Temple and Lehmann bounds for the cut-off Coulomb potential in the s wave

In the continuum in three dimensions, H = −½∇² + V(r) in atomic units, with V(r) = −1/(r + 2). Bound the lowest level E with ℓ = 0, using N-term polynomials in r times r e^(−0.3r) or in r² times r e^(−0.035r²) as reduced radial functions. Errors are relative to the binding energy.

Bounds are rounded outwards (lower ones down, upper ones up), and Temple's parameter ρ is rounded down. Errors and the gap come from the printed numbers.

Temple's bound, E ≥ ⟨H⟩ − σ²/(ρ − ⟨H⟩) with σ² = ⟨H²⟩ − ⟨H⟩², follows from (H − E)(H − ρ) ≥ 0. It needs a ρ above ⟨H⟩ and no higher than the rest of this sector's spectrum. Interval arithmetic shows V ≥ −0.02614 − 0.595/r. That Coulomb potential, a constant plus ½[−b/r] with b = 1.19, adds ½[−b²/(2n + 2)²] to that constant for n nodes. It therefore has its second level at −0.02614 + ½[−(1.19/4)²] ≈ −0.07039, so take ρ = −0.071. For reference, node counting gives −0.125000001 < E < −0.124999999. The tables give the N-term Ritz upper bound, that state's variance and Temple bound, and Lehmann's lower bound. Brackets give errors from the middle of the node count's interval.

For u = r e^(−0.3r), Hu/u = 0.3/r − 0.045 − 1/(2 + r). ⟨1/r⟩ = 0.3 and ⟨1/(2 + r)⟩ ≈ 0.1672037, so ⟨H⟩ ≈ −0.1222037. The square is 0.09/r² − 0.027/r + 0.002025 − 0.6/(r(2 + r)) + 0.09/(2 + r) + 1/(2 + r)², so ⟨H²⟩ ≈ 0.0162000 − 0.0081000 + 0.0020250 − 0.0398389 + 0.0150483 + 0.0324741 ≈ 0.0178085 and σ² ≈ 0.0028748. Temple subtracts 0.0028748/0.051204 ≈ 0.05614.
With u normalized and ru added, the matrices of 1, H and H² are S ≈ [[1, 5], [5, 33.3333]], H ≈ [[−0.122204, −0.590593], [−0.590593, −3.16881]] and G ≈ [[0.0178085, 0.0611987], [0.0611987, 0.394471]]. From the unrounded entries, Ritz's equation is λ² + 0.160362λ + 0.00461297 ≈ 0. Lehmann's bound, the best Temple bound in the span, is the root below ρ of det(G − ρH − λ(H − ρS)), here λ² − 0.479898λ − 0.0815293 ≈ 0.
N | Ritz | its σ² | its Temple bound | Lehmann
1 | −0.1222 (2.2%) | 0.00287 | −0.179 (43%) | −0.179 (43%)
2 | −0.1227 (1.8%) | 0.00440 | −0.208 (66%) | −0.1331 (6.5%)
3 | −0.1239 (0.88%) | 0.00185 | −0.159 (27%) | −0.1297 (3.8%)
4 | −0.12475 (0.20%) | 0.000487 | −0.1339 (7.1%) | −0.1265 (1.2%)
6 | −0.1249940 (0.0048%) | 0.0000148 | −0.12527 (0.22%) | −0.125038 (0.030%)
8 | −0.124999919 (0.000065%) | 2.46×10⁻⁷ | −0.1250045 (0.0036%) | −0.12500052 (0.00042%)
At N = 8 (1.3 s), the Ritz state's innermost 1% of probability carries 87% of σ², and its outermost 1% carries 3%. The node count's ρ = −0.0545 would take Lehmann's bound to −0.12500035 (0.00028%).

For u = r e^(−0.035r²), Hu/u = 0.105 − 0.00245r² − 1/(2 + r). ⟨r²⟩ = 150/7 ≈ 21.4286 and ⟨1/(2 + r)⟩ ≈ 0.174049, so ⟨H⟩ ≈ −0.121549. The square is 0.011025 − 0.0005145r² + 0.0000060025r⁴ − 0.21/(2 + r) + 0.0049r²/(2 + r) + 1/(2 + r)², so ⟨H²⟩ ≈ 0.011025 − 0.011025 + 0.004594 − 0.036550 + 0.014509 + 0.033225 ≈ 0.015778 and σ² ≈ 0.001004. Temple subtracts 0.001004/0.05055 ≈ 0.01986.
Adding r²u gives S ≈ [[1, 21.4286], [21.4286, 765.306]], H ≈ [[−0.121549, −2.58607], [−2.58607, −61.3763]] and G ≈ [[0.015778, 0.334784], [0.334784, 7.97095]]. From the unrounded entries, Ritz's equation is λ² + 0.142320λ + 0.00252351 ≈ 0. Lehmann's is λ² + 0.114356λ − 0.00382465 ≈ 0.
N | Ritz | its σ² | its Temple bound | Lehmann
1 | −0.1215 (2.8%) | 0.00100 | −0.142 (14%) | −0.142 (14%)
2 | −0.1215 (2.8%) | 0.00100 | −0.142 (14%) | −0.142 (14%)
3 | −0.12428 (0.58%) | 0.000458 | −0.1329 (6.3%) | −0.1318 (5.4%)
4 | −0.12438 (0.50%) | 0.000406 | −0.1320 (5.6%) | −0.1313 (5.0%)
6 | −0.12479 (0.17%) | 0.000214 | −0.1288 (3.0%) | −0.1285 (2.8%)
8 | −0.124912 (0.070%) | 0.000130 | −0.1274 (1.9%) | −0.1272 (1.8%)
At N = 8 (1.7 s), the Ritz state's innermost 1% of probability carries 43% of σ², and its outermost 1% carries 4%.

With ρ = −0.071, the tables give at best −0.12500052 ≤ E ≤ −0.124999919, a gap of 0.00048%.